The one-dimensional soft-Coulomb model of [H–He–He–H]²⁺

Four electrons on a continuous line repel by w(r) = 1/√(r² + 1), in atomic units. Fixed nuclei of charges 1, 2, 2 and 1 at x = −4.5, −1.5, 1.5 and 4.5 attract each with v(x) = −1/√((x + 4.5)² + 1) − 2/√((x + 1.5)² + 1) − 2/√((x − 1.5)² + 1) − 1/√((x − 4.5)² + 1). E is the lowest singlet. Nuclear repulsion is not included.

Bounds, including those on v and orbital energies, are rounded outwards (lower ones down, upper ones up). Gaps come from the printed numbers.

Cutting the line at ±11 with Neumann conditions can only lower E, and v ≥ −0.586 outside. With one, two, three or four electrons out there, their repulsion dropped and the rest bounded as below, the energy is at least −6.652 − 0.586 = −7.238, −5.024 − 2 × 0.586 = −6.196, −2.772 − 3 × 0.586 = −4.530 or −4 × 0.586 = −2.344. So a lower bound for |x| < 11 holds on the whole line, up to −7.238.

At the nuclei, v(1.5) = −1/√37 − 2/√10 − 2 − 1/√10 = −3.113 and v(4.5) = −1/√82 − 2/√37 − 2/√10 − 1 = −2.072. Inside the cuts, orbitals 1 to 5 have energies of at least −2.772, −2.525, −2.028, −1.812, −1.570. Dropping w gives E ≥ −2 × 2.772 − 2 × 2.525 = −10.594.

A preliminary trial state gives E ≤ −7.87. Bazley's inequality w ≥ P[P(w + c)⁻¹P]⁻¹P − c holds for any projection P and shift c > 0. If P keeps the orbital products with energy under the cutoff −7.87 + 6c, all others stay at or above −7.87, and a finite matrix gives the bound. Projected singly, the pairs in the orbitals (1,1,2,2), even or odd under exchange, would trade means for harmonic means:
pair | number | ⟨w⟩ | 1/⟨1/(w + 0.1)⟩ − 0.1
(1,1) even | 1 | 0.615 | 0.526
(1,2) odd | 3 | 0.547 − 0.176 ≈ 0.371 | 0.337
(1,2) even | 1 | 0.547 + 0.176 ≈ 0.723 | 0.653
(2,2) even | 1 | 0.538 | 0.417
First order is about −10.594 + 0.615 + 3 × 0.371 + 0.723 + 0.538 ≈ −7.605. The cutoff −7.27 keeps 199 singlets and gives −7.886. The best trial state's main configurations in the first eight orbitals have these uncertified weights.
orbitals | energy | in that matrix's lowest state | in the best trial state
(1,1,2,2) | −2 × 2.772 − 2 × 2.525 = −10.594 | 0.5957 | 0.5876
(1,1,2,4) | −2 × 2.772 − 2.525 − 1.812 = −9.881 | 0.2236 | 0.2278
(1,2,2,3) | −2.772 − 2 × 2.525 − 2.028 = −9.850 | 0.1256 | 0.1252
(1,2,3,4) | −2.772 − 2.525 − 2.028 − 1.812 = −9.137 | 0.0133 | 0.0138
(1,1,3,3) | −2 × 2.772 − 2 × 2.028 = −9.600 | 0.0107 | 0.0112
(1,2,2,5) | −2.772 − 2 × 2.525 − 1.570 = −9.392 | 0.0094 | 0.0098
(1,1,4,4) | −2 × 2.772 − 2 × 1.812 = −9.168 | 0.0040 | 0.0043
all others | – | 0.0177 | 0.0203

Rayleigh–Ritz with walls at ±11 gives upper bounds, and gaps are relative to w's effect, 2.72.
c | cutoff | Neumann states | lower | upper | gap | time
0.1 | −7.27 | 199 | −7.8858 | −7.8769 | 0.33% | 0.13 s
0.3 | −6.07 | 648 | −7.8807 | −7.8779 | 0.10% | 0.46 s
0.5 | −4.87 | 1599 | −7.8794 | −7.8782 | 0.044% | 2.3 s
So −7.8794 ≤ E ≤ −7.8782. Removing electrons in turn (the least spin is lowest, by Lieb–Mattis) leaves [H–He–He–H]³⁺ in [−6.65139, −6.65059], costing 1.22681 to 1.22881, then [H–He–He–H]⁴⁺ in [−5.02310, −5.02309], costing 1.62749 to 1.62830, then [H–He–He–H]⁵⁺ in [−2.77158, −2.77157], costing 2.25151 to 2.25153.

Moving the four nuclei gives:
spacings | nuclear repulsion | that plus E
2, 2, 2 | 8w(2) + 4w(4) + w(6) = 4.7123 | [−4.5386, −4.5349]
2.5, 2.5, 2.5 | 8w(2.5) + 4w(5) + w(7.5) = 3.8878 | [−4.5994, −4.5963]
3, 3, 3 | 8w(3) + 4w(6) + w(9) = 3.29785 | [−4.5816, −4.5803]
3.5, 3.5, 3.5 | 8w(3.5) + 4w(7) + w(10.5) = 2.8583 | [−4.5484, −4.5435]
4.5, 4.5, 4.5 | 8w(4.5) + 4w(9) + w(13.5) = 2.2510 | [−4.4881, −4.4803]
So along this path the total has a local minimum between (2, 2, 2) and (3, 3, 3).